Lehmann's bounds on two ¹A₁g levels of H₅³⁺ (centred square, R = 1.25 bohr)

Two electrons move in the continuum around fixed nuclei: H(2), H(3), H(4) and H(5) go round a square, at a distance R from H(1) at its centre, where R = 1.25. In atomic units Ĥ = h₁ + h₂ + 1/r₁₂, with h = −∇²/2 − 1/r_H(1) − 1/r_H(2) − 1/r_H(3) − 1/r_H(4) − 1/r_H(5). Energies omit the nuclear repulsion, 4·1/1.25 + 4·1/1.7678 + 2·1/2.5 ≈ 6.263. The point group is D4h, with H(1) at (0, 0, 0) and H(2) at (1.25, 0, 0) and the others placed by symmetry. In the sector ¹A₁g (totally symmetric), the levels are E₀ ≤ E₁ ≤ …, with each multiplet counted once. Enclose the lowest few together.

Energy bounds are rounded outwards (lower ones and ρ down, upper ones up), and certified gaps are rounded up. The height above E₀ and its percentage come from the printed bounds.

The states of h below −0.65 are counted by the eigenvalues above 1 of its Birman–Schwinger kernel. Expanding that in 1425 Sturmians, with a bound on the rest, shows that eigenvalue number 29 is at most 0.967, so there are only 28: 5×a₁g + 5×eu + 3×a₂u + 2×b₁g + 2×b₂g + 2×eg + b₂u + b₁u. Gaussian orbitals |i⟩ approximate those, and a₂u + 2×a₁g + b₁g + 2×eu + b₂g + eg more, marked °, allow for correlation. Bounds on their residuals prove h ≥ Σ eᵢ|i⟩⟨i| − 0.65(1 − P), where P projects on all 39. These are the main ones used below, with their radius about the centre of charge, their mean inverse distance from each kind of centre (which shows where they sit) and their e:

orbital | √⟨r²⟩ | ⟨1/r_H(1)⟩ | ⟨1/r_H(2)⟩ | e
1a₁g | 1.10 | 1.36 | 0.80 | −3.490
1eu | 1.59 | 0.77 | 0.76 | −2.422
2a₁g | 2.3 | 0.82 | 0.53 | −1.673
3a₁g | 2.6 | 0.47 | 0.44 | −1.236
4a₁g | 4.3 | 0.42 | 0.31 | −0.914
5a₁g | 5.0 | 0.27 | 0.26 | −0.719
6a₁g° | 2.9 | 1.40 | 0.58 | −0.428

Without repulsion a configuration has its bare energy, the sum of its e. A state with an electron outside P is only known to lie above −3.490 − 0.65 = −4.140, a ceiling on every bound from these orbitals. Bazley's projection restores part of the repulsion: by Cauchy–Schwarz, 1/r₁₂ is at least the operator that is (Q r₁₂ Q)⁻¹ on a set Q of configurations and 0 elsewhere, so that replacement lowers every level.

Alone in Q, a configuration is lifted by 1/⟨r₁₂⟩, which is less than its true ⟨1/r₁₂⟩, while the others stay at their bare energies. The lowest few are:

sector | configuration | bare | ⟨r₁₂⟩ | bare + 1/⟨r₁₂⟩ | ⟨1/r₁₂⟩
¹A₁g | (1a₁g)² | −3.490 − 3.490 = −6.980 | 1.420 | −6.28 | 0.917
¹A₁g | 1a₁g 2a₁g | −3.490 − 1.673 = −5.163 | 2.260 | −4.72 | 0.670
¹A₁g | (1eu)² | −2.422 − 2.422 = −4.844 | 2.008 | −4.35 | 0.725
¹A₁g | 1a₁g 3a₁g | −3.490 − 1.236 = −4.726 | 2.657 | −4.35 | 0.462
¹A₁g | 1a₁g 4a₁g | −3.490 − 0.914 = −4.404 | 4.092 | −4.16 | 0.355
¹A₁g | 1a₁g 5a₁g | −3.490 − 0.719 = −4.209 | 4.793 | −4.00 | 0.271
¹A₁g | 1a₁g 6a₁g° | −3.490 − 0.428 = −3.918 | 2.524 | −3.52 | 0.779

That projection supplies a ρ ≤ Eₙ. Take the lowest n Ritz functions ψ of K correlated Gaussians, with upper bounds λ and residuals r = (Ĥ − λ)ψ. If their matrix of (Ĥ − x)(Ĥ − ρ) has k negative eigenvalues, then at least k levels lie between x and ρ, so Eₙ₋ₖ > x. That is Lehmann's bound. Even with half its kinetic energy, h is certified to stay above −4.3. So with T the electrons' kinetic energy and any s > 0, Ĥ + c ≥ (T + s)/2 for c = 8.6 + s/2. Dividing the product by Ĥ + c gives a weighted bound, in which (ρ + c)μ takes the place of ‖r‖² when x is near λ, for a certified μ ≥ 2⟨r|(T + s)⁻¹|r⟩. For comparison, "one by one" estimates the gap from applying that to single functions from the top down, each taking as its ρ the better of the result for the level above and Bazley's bound on it.

¹A₁g has 7·8/2 (a₁g⊗a₁g) + 7·8/2 (eu⊗eu) + 4·5/2 (a₂u⊗a₂u) + 3·4/2 (b₁g⊗b₁g) + 3·4/2 (b₂g⊗b₂g) + 3·4/2 (eg⊗eg) + 1·2/2 (b₂u⊗b₂u) + 1·2/2 (b₁u⊗b₁u) = 86 configurations. With Q made from the lowest orbitals:

orbitals | size of Q | E₀ ≥ | E₁ ≥ | E₂ ≥
1 | 1 | −6.276 | −5.163 | −4.844
3 | 2 | −6.252 | −5.163 | −4.726
4 | 3 | −6.248 | −5.163 | −4.726
5 | 4 | −6.247 | −5.163 | −4.726
7 | 7 | −6.221 | −4.726 | −4.679
12 | 13 | −6.216 | −4.672 | −4.404
17 | 24 | −6.209 | −4.656 | −4.356
28 | 47 | −6.208 | −4.653 | −4.348
33 | 66 | −6.188 | −4.626 | −4.347
39 | 86 | −6.177 | −4.616 | −4.339

Take n = 2, ρ = −4.339, s = 2 and c = 9.6. In brackets is each Ritz value's gap to its weighted lower bound, with both rounded outwards:

K | λ₀ | λ₁ | seconds
4 | −6.108 (1.013) | −4.493 (1.845) | 0.2
8 | −6.127 (0.128) | −4.564 (0.904) | 0.4
16 | −6.142 (0.030) | −4.582 (0.272) | 1.1
32 | −6.1463 (0.0053) | −4.587 (0.061) | 3.5
64 | −6.14697 (0.00075) | −4.5885 (0.0069) | 12
128 | −6.147056 (0.000097) | −4.58867 (0.00077) | 58

At K = 128, the certified gaps compare with the estimates from the matrix's diagonal alone:

level | ‖r‖²/(ρ − λ) | unweighted gap | μ(ρ + c)/(ρ − λ) | weighted gap | one by one
E₀ | 0.0737/1.808056 ≈ 0.041 | 0.042 | 3.30×10⁻⁵·5.261/1.808056 ≈ 9.6×10⁻⁵ | 0.000097 | 0.00011
E₁ | 0.0548/0.24967 ≈ 0.22 | 0.22 | 3.60×10⁻⁵·5.261/0.24967 ≈ 0.00076 | 0.00077 | 0.00076

level | leading configurations (uncertified) | best enclosure | height above E₀
E₀ | (1a₁g)² 96% | [−6.147153, −6.147056] | —
E₁ | 1a₁g 2a₁g 85%, 1a₁g 4a₁g 9% | [−4.58944, −4.58867] | [1.557616, 1.558483] (±0.028%)